LiHe⁴⁺ at a bond length of 2.5, 5gδ state: a lower bound for an excited state, by cutting at its nodes

An electron moves around two fixed nuclei on the z axis: A, of charge 3, at z = −1.25, and B, of charge 2, at z = 1.25. Its distances are a from A and b from B. In atomic units, without the constant Coulomb energy between A and B,
  H = −∇²/2 + V, with V = −3/a − 2/b.
Use the prolate spheroidal coordinates λ = 2(a + b)/5 and μ = 2(a − b)/5, and let p = λ² − μ², so that λ ≥ 1, −1 ≤ μ ≤ 1 and V = 4μ/(5p) − 4λ/p. The eigenfunctions with angular momentum 2 about the axis can be taken to be (x + iy)² times a function of λ times a function of μ. E is the energy of the one with no nodes in λ and two nodes in μ, named here by its united-atom limit. Numerically, E ≈ −0.507394 (computed). The task is to prove E ≥ −0.508 without a basis set.

With the factor (x + iy)² taken out, 3.125p(H + 0.508) acts as the sum of
  L = −(λ² − 1)∂²/∂λ² − 6λ∂/∂λ + 1.5875λ² − 12.5λ and
  M = −(1 − μ²)∂²/∂μ² + 6μ∂/∂μ + 2.5μ − 1.5875μ².
Let F be L's eigenvalue with no nodes, and G be M's with two nodes. If −0.508 is replaced by a higher energy, F + G falls, because p > 0, and it vanishes at E. So the claim is that F + G ≥ 0. Numerically F ≈ −13.3518 and G ≈ 13.3787, so the two lower bounds can afford to lose 0.0269 between them.

To bound an eigenvalue with n nodes, cut the range at any n points. Vanishing there is n conditions, so by the min–max principle the eigenvalue is at least the lowest of the pieces' own lowest eigenvalues, for functions that vanish at the cuts. Nothing is lost if the cuts are at the true nodes. By Barta's inequality, a piece's lowest eigenvalue is at least the infimum of w = Lφ/φ, or Mφ/φ, for any smooth φ that is positive inside it. Take φ to be exp(−S) times a factor that vanishes at the cuts, with separate coefficients in S on each piece. Each round works on one variable, and first tries moving its cuts, if any are free to move. If there are none, or that wins back too little of the loss, it adds a term instead. The terms to try are drawn at random from a short list, with some constants sized from the computed mean of λ. They are judged by the total over the pieces, since moving the cuts can share out a gain. Optimized values are only computed. The losses come from the printed numbers, as does the final percentage, which is rounded up.

λ needs no cut.
On λ ≥ 1, with φ = exp(−αλ),
  w = −α²(λ² − 1) + (6α − 12.5)λ + 1.5875λ².
The best choice is α ≈ 0.792, for which inf w ≈ −15.00.

First cut μ at the nodes of the united atom's spherical harmonic, μ = −0.38 and 0.38. With only μ in S, some piece has no bound (computed), so include μ² too.
On −1 ≤ μ ≤ −0.38, with φ = (−0.38 − μ) exp(−αμ − βμ²),
  w = 2β(1 − μ²) + (2.5 − 6α)μ − (12β + 1.5875)μ² − 2α(1 − μ²)/(−0.38 − μ) − 6μ/(−0.38 − μ) − 4βμ(1 − μ²)/(−0.38 − μ) − (1 − μ²)(α + 2βμ)².
The best choice is α ≈ 1.34 and β ≈ 0.196, for which inf w ≈ 11.28.
On −0.38 ≤ μ ≤ 0.38, with φ = (0.38 + μ)(0.38 − μ) exp(−αμ − βμ²),
  w = 2β(1 − μ²) + (2.5 − 6α)μ − (12β + 1.5875)μ² − (14μ² − 2)/((0.38 + μ)(0.38 − μ)) − 4αμ(1 − μ²)/((0.38 + μ)(0.38 − μ)) − 8βμ²(1 − μ²)/((0.38 + μ)(0.38 − μ)) − (1 − μ²)(α + 2βμ)².
The best choice is α ≈ 0.05439 and β ≈ −0.09342, for which inf w ≈ 13.64.
On 0.38 ≤ μ ≤ 1, with φ = (μ − 0.38) exp(−αμ − βμ²),
  w = 2β(1 − μ²) + (2.5 − 6α)μ − (12β + 1.5875)μ² + 2α(1 − μ²)/(μ − 0.38) + 6μ/(μ − 0.38) + 4βμ(1 − μ²)/(μ − 0.38) − (1 − μ²)(α + 2βμ)².
The best choice is α ≈ −1.36 and β ≈ 0.321, for which inf w ≈ 14.90.

Round 1. The bounds lose 1.6 on F and 2.1 on G, so work on G. The lowest piece is −1 ≤ μ ≤ −0.38. A piece's level rises as it shrinks, so adjust the cuts numerically, towards equal bounds. Rounded, the new cuts are at μ = −0.437 and 0.3295, and inf w on the pieces is 13.298, 13.297 and 13.299.

Round 2. The bounds lose 1.6 on F and 0.082 on G, so work on F. The best S is about 0.8λ, for which w is −7.2, −11.7, −15.0, 10.0 and 196.4 at λ = 1.2, 2.2, 4.2, 9.2 and 19. Try another term in S:
  term | inf w
  1/(5 + λ) | −13.648
  λ³ | not tried, as it would send w to −∞ for large λ
  1/(1 + λ) | −13.607
Keep 1/(1 + λ), so that S = αλ + β/(1 + λ).

Round 3. The bounds lose 0.26 on F and 0.082 on G, so work on F. The best S is about 1.021λ + 5.85/(1 + λ), for which w is −13.60, −13.29, −13.61, −4.31 and 86.24 at λ = 1.2, 2.2, 4.2, 9.2 and 19. Try another term in S:
  term | inf w
  1/λ | −13.4191
  ln(1 + λ) | −13.3622
  1/(5 + λ) | −13.3650
Keep ln(1 + λ), so that S = αλ + β/(1 + λ) + γ ln(1 + λ).

Round 4. The bounds lose 0.010 on F and 0.082 on G, so work on G. An attempt to move the cuts gains little. The piece whose bound is furthest below its own computed level is 0.3295 ≤ μ ≤ 1, where the best S is about −1.067μ + 0.247μ², for which w is 22.427, 13.501, 13.313, 13.401 and 13.361 at μ = 0.36, 0.51, 0.66, 0.81 and 0.95. Try another term in S:
  term | inf w on each piece
  μ⁴ | 13.383, 13.298, 13.400
  ln(2 − μ) | 13.390, 13.300, 13.396
  ln(1 + μ²) | 13.393, 13.298, 13.413
  ln(2 + μ) | 13.380, 13.299, 13.411
Keep ln(1 + μ²), which has the highest total, so that S = αμ + βμ² + γ ln(1 + μ²).

Round 5. The bounds lose 0.010 on F and 0.081 on G, so work on G. The lowest piece is −0.437 ≤ μ ≤ 0.3295. A piece's level rises as it shrinks, so adjust the cuts numerically, towards equal bounds. Rounded, the new cuts are at μ = −0.43656 and 0.3282, and inf w on the pieces is 13.3752, 13.3747 and 13.3751.

The bounds are now about −13.3622 and 13.3747, whose sum is safely positive. So it is enough to prove F ≥ −13.37 and G ≥ 13.37. On each piece, try subsets of the terms, and keep the fewest that leave room for rounding. Round their coefficients one at a time, optimizing the rest again. With these rounded coefficients, each piece's inequality is one for a polynomial on an interval, and is proved by Bernstein subdivision:
  λ ≥ 1: φ = exp(−S) with S = 1.241λ + 2.6/(1 + λ) − 1.7 ln(1 + λ) gives w ≥ −13.37
  −1 ≤ μ ≤ −0.43656: φ = (−0.43656 − μ) exp(−S) with S = 2.376μ + 0.22μ² + 0.8 ln(1 + μ²) gives w ≥ 13.37
  −0.43656 ≤ μ ≤ 0.3282: φ = (0.3282 − μ)(0.43656 + μ) exp(−S) with S = 0.25μ − 0.07μ² gives w ≥ 13.37
  0.3282 ≤ μ ≤ 1: φ = (μ − 0.3282) exp(−S) with S = −1.596μ + 0.15μ² + 0.7 ln(1 + μ²) gives w ≥ 13.37
Hence F + G ≥ 0, and E ≥ −0.508, which is within 0.12% of the computed E.